Stark shift of HCaF at 50 kV/cm

Treat HCaF as a rigid rotor with principal axes a, b and c, ignoring nuclear spin. Its calculated dipole (B3LYP/def2-TZVPPD) is 1.14 D along the a axis and 4.08 D along the b axis. With no angular momentum about the field, a state is a function of the field's direction n = (x, y, z) in the frame (a, b, c). In GHz, with its rounded rotational constants, a coupling of 0.5034 per D·kV/cm and L = −i n×∇ on the unit sphere,

H = 355.6 L_x² + 9 L_y² + 8.778 L_z² − 29x − 103y.

Bound its lowest eigenvalue E, and how well 50 kV/cm orients the dipole. All claims are about this model, not about experiment.

Bounds, including derived ones and any figure marked "at least", are rounded outwards (lower ones down, upper ones up), and the field term's minimum is rounded down. Gaps and percentages come from the printed bounds.

The field term alone gives E ≥ −107.005. To use the kinetic energy, take Barta's bound E ≥ min Hψ/ψ with ψ = exp(k·n). The linear part of this local energy is (17.778k_x − 29)x + (364.378k_y − 103)y, when k_z = 0, and the rest is −355.6(n×k)_x² − 9(n×k)_y² − 8.778(n×k)_z². Cancelling the linear part, with k ≈ (1.63, 0.283, 0), proves E ≥ −52.4. The better choice k = (0.5, 0.24, 0) has

Hψ/ψ ≈ −20.11x − 15.55y − 0.51x² + 2.11xy − 2.19y² − 22.73z².

Add 22.8(x² + y² + z² − 1), which is zero, and complete the squares:

22.29(x + 0.04725y − 0.451)² + 20.56(y − 0.3551)² + 0.06744z² − 29.93.

Done in exact fractions, this gives E ≥ −30.0.

From above, k = (1, 0.27, 0) has |⟨n⟩| = coth 2|k| − 1/(2|k|) = 0.549540, with |k| = 1.03581, and energy (0.549540/1.03581)(8.889·1² + 182.189·0.27² − 29·1 − 103·0.27). Hence E ≤ −18.37.

For a convergent ladder, keep the spherical harmonics up to J, and within the rest replace the field term by its minimum, about −107.005. That lowers H and leaves only shell J + 1 coupled; higher shells lie above 8.778(J + 2)(J + 3) − 107.005. At J = 0 the coupled levels solve E = −29²/[3(−89.2 − E)] − 103²/[3(257.4 − E)], the rest of shell 1 lies at 257.6, and the bound is the least of all these.

J | lower | Ritz (upper) | gap/|E| | time
0 | −93 | 0 | 497% | 5 ms
1 | −59 | −17 | 224% | 5 ms
2 | −18.781 | −18.686 | 0.51% | 6 ms
3 | −18.7194 | −18.7178 | 0.0085% | 7 ms
4 | −18.718608 | −18.718594 | 7.5×10⁻⁵% | 8 ms
5 | −18.718606 | −18.718604 | 1.1×10⁻⁵% | 10 ms

So the exponentials miss E by 60% from below and 1.9% from above, and the ladder passes them at J = 2 and J = 2. Second-order perturbation theory, −(29²/17.778 + 103²/364.378)/3 = −25.47, is too low by at least 6.7. Harmonic libration about the field, with quanta 43.34 and 265.8, gives half their sum less 107.005, or 47.57, too high by at least 66. Taken alone, the dipole along a gives [−11.089, −11.088] and the dipole along b gives [−9.8037, −9.8036]; their sum is too low by at least 2.1.

E is concave in the field, and its slope against the relative field is −√(29² + 103²)⟨cos⟩, for the angle between dipole and field. At 49.5 and 50.5 kV/cm it is at least −18.4101 and −19.0289, against at most −18.7186 midway. So (−18.4101 + 18.7186)/0.01 ≤ √(29² + 103²)⟨cos⟩ ≤ (−18.7186 + 19.0289)/0.01, and for HCaF ⟨cos⟩ lies in [0.2883, 0.2900]. The last Ritz state has ⟨n⟩ = (0.521, 0.154, 0), uncertified, for a dipole along (0.271, 0.963, 0). The next eigenvalue of this H, 17.778 above E without a field, lies in [14.12764, 14.12765] by the last row's matrices, which is 32.8462 to 32.8463 above it.

Gaps and ratios use the printed bounds unless stated. Intermediate decimals and uncertified values are each rounded from full precision. The comparisons with E use the table's best bounds, which are tighter than the worked exponentials'.